Rydberg blockade on an 8×5 array, at detuning Δ = 0

40 atoms sit on a square grid of spacing 1:
  1  2  3  4  5
  6  7  8  9 10
 11 12 13 14 15
 16 17 18 19 20
 21 22 23 24 25
 26 27 28 29 30
 31 32 33 34 35
 36 37 38 39 40
A radius of 1.6 blockades 123 pairs. No such pair may be doubly excited. In units of half the Rabi frequency, H = −Σ σˣᵢ − Δk on the allowed configurations, where k counts excited atoms and Δ = 0. Bound the lowest energy E₀.

Bounds, including those on Hψ/ψ, ⟨k⟩ and the cliques' levels, are rounded outwards (lower ones down, upper ones up). Widths come from the printed bounds.

Keeping the blockade only inside the cliques {1,6}, {2,3,7,8}, {4,5,9,10}, {11,12,16,17}, {13,14,18,19}, {15,20}, {21,26}, {22,23,27,28}, {24,25,29,30}, {31,32,36,37}, {33,34,38,39}, {35,40} enlarges the space, which can only lower the energy. Each clique is then a superatom whose drive grows as √size, with lowest level −√4 = −2 and −√2 > −1.415, so E₀ ≥ −8×2 − 4×1.415 = −21.66. Keeping it inside the larger parts {1…20} and {21…40}, with 1213 and 1213 states, certified diagonalization gives E₀ ≥ −8.859 − 8.859 = −17.718.

Off-diagonal elements are ≤ 0, so E₀ ≥ min Hψ/ψ for any ψ > 0 (Barta). The N(k) configurations with k excitations leave at most F(k) atoms free to be excited. Take ψ = 0.55ᵏ. Then Hψ/ψ (last column) is lowest for an excited set that leaves the most free:
k | N | such a set | F | −k/0.55 − 0.55F ≥
0 | 1 | {} | 40 | −22
1 | 40 | {1} | 36 | −21.62
2 | 657 | {1,3} | 32 | −21.24
3 | 5790 | {1,3,5} | 30 | −21.96
4 | 30,075 | {1,3,5,11} | 26 | −21.58
5 | 95,466 | {1,3,5,11,13} | 22 | −21.2
6 | 186,715 | {1,3,5,11,13,15} | 20 | −21.91
7 | 223,696 | {1,3,5,11,13,15,21} | 16 | −21.53
8 | 162,531 | {1,3,5,11,13,15,21,23} | 12 | −21.15
9 | 70,502 | {1,3,5,11,13,15,21,23,25} | 10 | −21.87
10 | 17,673 | {1,3,5,11,13,15,21,23,25,31} | 6 | −21.49
11 | 2340 | {1,3,5,11,13,15,21,23,25,31,33} | 2 | −21.1
12 | 125 | {1,3,5,11,13,15,21,23,25,31,33,35} | 0 | −21.82
So this ψ gives E₀ ≥ −22.00. From above, ψ = 0.45ᵏ weights the rows by N×0.2025ᵏ, mostly k = 1 (4.4%), k = 2 (14.7%), k = 3 (26.2%), k = 4 (27.5%), k = 5 (17.7%), k = 6 (7.0%) and k = 7 (1.7%). The unrounded weights give ⟨k⟩ ≥ 3.670, so E₀ ≤ −(2/0.45)⟨k⟩ ≤ −16.31.

Now let ψ be any function of k. Barta gives E₀ ≥ −21.55 if every ratio r(k) = ψ(k+1)/ψ(k) has F(k)r(k) ≤ 21.55 − k/r(k−1). Rounding each down:
  r(0) = 21.55/40 → 0.5387
  r(1) = (21.55 − 1/0.5387)/36 → 0.547
  r(2) = (21.55 − 2/0.547)/32 → 0.5591
  r(3) = (21.55 − 3/0.5591)/30 → 0.5394
  r(4) = (21.55 − 4/0.5394)/26 → 0.5436
  r(5) = (21.55 − 5/0.5436)/22 → 0.5614
  r(6) = (21.55 − 6/0.5614)/20 → 0.5431
  r(7) = (21.55 − 7/0.5431)/16 → 0.5413
  r(8) = (21.55 − 8/0.5413)/12 → 0.5642
  r(9) = (21.55 − 9/0.5642)/10 → 0.5598
  r(10) = (21.55 − 10/0.5598)/6 → 0.6144
  r(11) = (21.55 − 11/0.6144)/2 → 1.8231
and finally 21.55 − 12/1.8231 ≈ 15 ≥ 0. This is a tridiagonal eigenproblem with squared off-diagonals (k+1)F(k) = 40, 72, 96, 120, 130, 132, 140, 128, 108, 100, 66, 24. Rayleigh's upper bound replaces F(k) by its mean (k+1)N(k+1)/N(k), giving 40, 65.7, 79.3, 83.1, 79.4, 70.4, 58.7, 46.5, 35.1, 25.1, 16.0, 7.69.

Barta's and Rayleigh's bounds, each optimized separately, with parameters counted after symmetry and widths relative to the 16.35 that driving provably gains:
  ψ(k), from the two tridiagonal eigenvalues (12 parameters): [−21.55, −16.35], 32%
The larger parts do better from below, and narrow that to [−17.718, −16.35], 8.4%.

Elsewhere ψ(k) gives [−8.37, −7.56] at Δ = −4, [−36.37, −28.28] at Δ = 2 and [−241.23, −240.38] at Δ = 20. For large Δ the ends approach −12Δ − 24/Δ and −12Δ − 7.69/Δ.